Lattice gas on the star lattice, with V₁, V₂ and V₃

The infinite star lattice has sites (0,−5), (−5,0), (5,0), (3,1), (1,3), (0,5), repeated with periods (4,4) and (−4,8), with metric R² = x² + xy + y². Each site has an occupation n = 0 or 1, and H = Σ V nᵢnⱼ, counting each pair once, with couplings labelled by symmetry class.

class | R² | example | pairs per site
1 | 3 | (5,0) to (3,1) | 1
2 | 4 | (3,1) to (1,3) | 1/2
3 | 13 | (5,0) to (1,3) | 2

Bound the least energy per site E₀ at each density θ from 0 to 1/2, for (V₁, V₂, V₃) = (5, −3, 2), (10, 3, 1), (6, 5, 1) and (4, 1, 1).

With spatial averages θ = ⟨n⟩ and P = ⟨nᵢnⱼ⟩, the energy per site is E = V₁P₁ + (1/2)V₂P₂ + 2V₃P₃. An inequality that holds in every state of a small cluster can be averaged over all the cluster's symmetry images. That makes it a linear constraint on these moments in any configuration, periodic or not. Below, a, b, c, … are the values on a cluster's sites, in order, and brackets give the classes of their pairs. Coexisting domains of two structures attain the chord between their points (θ, E). Kanamori's method proves a chord to be E₀ by writing E minus the chord as a sum of nonnegative terms.

For (5, −3, 2), E = 5P₁ − (3/2)P₂ + 4P₃. A search of periodic cells suggests these structures, with moments (θ, P₁, P₂, P₃):
I: the empty lattice; (0, 0, 0, 0); E = 0
II: particles only where x ≡ 0 mod 2 (6-site cell); (1/3, 0, 1/3, 0); E = −1/2
III: vacancies only where x ≡ 0 mod 2 (6-site cell); (2/3, 1/3, 2/3, 1/3); E = 2

On the pair a (3,1), b (1,3) [in class 2], L₁ = ⟨b(1−a)⟩ = θ − P₂ ≥ 0.
Chord I–II is exact, as E + (3/2)θ = (3/2)L₁ + 5P₁ + 4P₃ ≥ 0.
On the triangle a (4,−1), b (5,0), c (1,3) [ab in class 1; ac, bc in 3], the integer N = a+b+c has ⟨N⟩ = 3θ and ⟨N²⟩ = 3θ + 2P₁ + 4P₃, so (N−1)(N−2) ≥ 0 gives L₂ = 1 − 3θ + P₁ + 2P₃ ≥ 0.
On (4,−1), (5,0), (3,1) [all pairs in class 1], (a+b+c−1)(a+b+c−2) ≥ 0 gives L₃ = 1 − 3θ + 3P₁ ≥ 0.
Chord II–III is exact, as E − ((15/2)θ − 3) = (3/2)L₁ + 2L₂ + L₃ ≥ 0.

So at chemical potential μ the ground state has θ = 1/3 for −3/2 < μ < 15/2. A linear program at fixed θ also bounds E₀, starting from the range that the one-site moment leaves each term alone (Fréchet's inequalities). At the θ of II these already give E₀ ≥ −1/2, which it attains. The L add nothing there.

For (10, 3, 1), E = 10P₁ + (3/2)P₂ + 2P₃. The candidates are:
I: θ = 0, E = 0
IV: particles only at (−1,−3), (4,−3), (7,0), (−4,3), (1,3), (1,8), with periods (8,8), (−8,16) (24-site cell); (1/4, 0, 0, 0); E = 0
V: particles only where x + y ≡ 3 mod 4 (6-site cell); (1/3, 0, 0, 1/6); E = 1/3
VI: particles only at (3,−4), (−1,−3), (4,−1), (7,0), (−4,3), (1,3), (0,5), (7,5), with periods (12,0), (0,12) (18-site cell); (4/9, 1/9, 0, 2/9); E = 14/9
VII: particles only where x + y ≡ 0, 3, 5 mod 8 (12-site cell); (1/2, 1/6, 1/6, 1/6); E = 9/4

Chord I–IV is exact, as E = 10P₁ + (3/2)P₂ + 2P₃ ≥ 0.
On a (4,−1), b (5,0), c (3,1), d (1,3) [ab, ac, bc in 1; cd in 2; ad, bd in 3], N = a+b+c+d has ⟨N⟩ = 4θ and ⟨N²⟩ = 4θ + 6P₁ + 2P₂ + 4P₃, so (N−1)(N−2) ≥ 0 gives L₄ = 1 − 4θ + 3P₁ + P₂ + 2P₃ ≥ 0.
Chord IV–V is exact, as E − (4θ − 1) = L₄ + 7P₁ + (1/2)P₂ ≥ 0.
Chord V–VI is exact, as E − (11θ − 10/3) = (7/3)L₃ + L₄ + (1/2)P₂ ≥ 0.
On (5,0), (3,1), (1,3) [ab in 1; bc in 2; ac in 3], (a+b+c−1)(a+b+c−2) ≥ 0 gives L₅ = 1 − 3θ + P₁ + P₂ + P₃ ≥ 0.
Chord VI–VII is exact, as E − ((25/2)θ − 4) = (5/2)L₃ + (1/2)L₄ + L₅ ≥ 0.
So θ = 1/4 for 0 < μ < 4, θ = 1/3 for 4 < μ < 11 and θ = 4/9 for 11 < μ < 25/2. At θ = 1/3 the linear program's bound, with Fréchet's inequalities always kept, drops from 1/3 to 0 without L₄. No other single L matters there.

For (6, 5, 1), E = 6P₁ + (5/2)P₂ + 2P₃. The candidates are:
I: θ = 0, E = 0
IV: θ = 1/4, E = 0
V: θ = 1/3, E = 1/3
VI: θ = 4/9, E = 10/9
VIII: particles only where x + 2y ≡ 4, 5 mod 6 (6-site cell); (1/2, 1/6, 0, 1/3); E = 5/3

Chord I–IV is exact, as E = 6P₁ + (5/2)P₂ + 2P₃ ≥ 0.
Chord IV–V is exact, as E − (4θ − 1) = L₄ + 3P₁ + (3/2)P₂ ≥ 0.
Chord V–VI is exact, as E − (7θ − 2) = L₃ + L₄ + (3/2)P₂ ≥ 0.
Chord VI–VIII is exact, as E − (10θ − 10/3) = (4/3)L₃ + 2L₅ + (1/2)P₂ ≥ 0.
So θ = 1/4 for 0 < μ < 4, θ = 1/3 for 4 < μ < 7 and θ = 4/9 for 7 < μ < 10. At θ = 4/9 the linear program's bound drops from 10/9 to 7/9 without L₃. No other single L matters there.

For (4, 1, 1), E = 4P₁ + (1/2)P₂ + 2P₃. The candidates are:
I: θ = 0, E = 0
IV: θ = 1/4, E = 0
II: θ = 1/3, E = 1/6
VII: θ = 1/2, E = 13/12

Chord I–IV is exact, as E = 4P₁ + (1/2)P₂ + 2P₃ ≥ 0.
Chord IV–II is exact, as E − (2θ − 1/2) = (1/2)L₄ + (5/2)P₁ + P₃ ≥ 0.
Chord II–VII is exact, as E − ((11/2)θ − 5/3) = (1/2)L₂ + (2/3)L₃ + (1/2)L₄ ≥ 0.
So θ = 1/4 for 0 < μ < 2 and θ = 1/3 for 2 < μ < 11/2. At θ = 1/3 the linear program's bound drops from 1/6 to 0 without L₄. No other single L matters there.

The searches whose results were kept took under 0.01 s, with candidate clusters and inequalities already listed.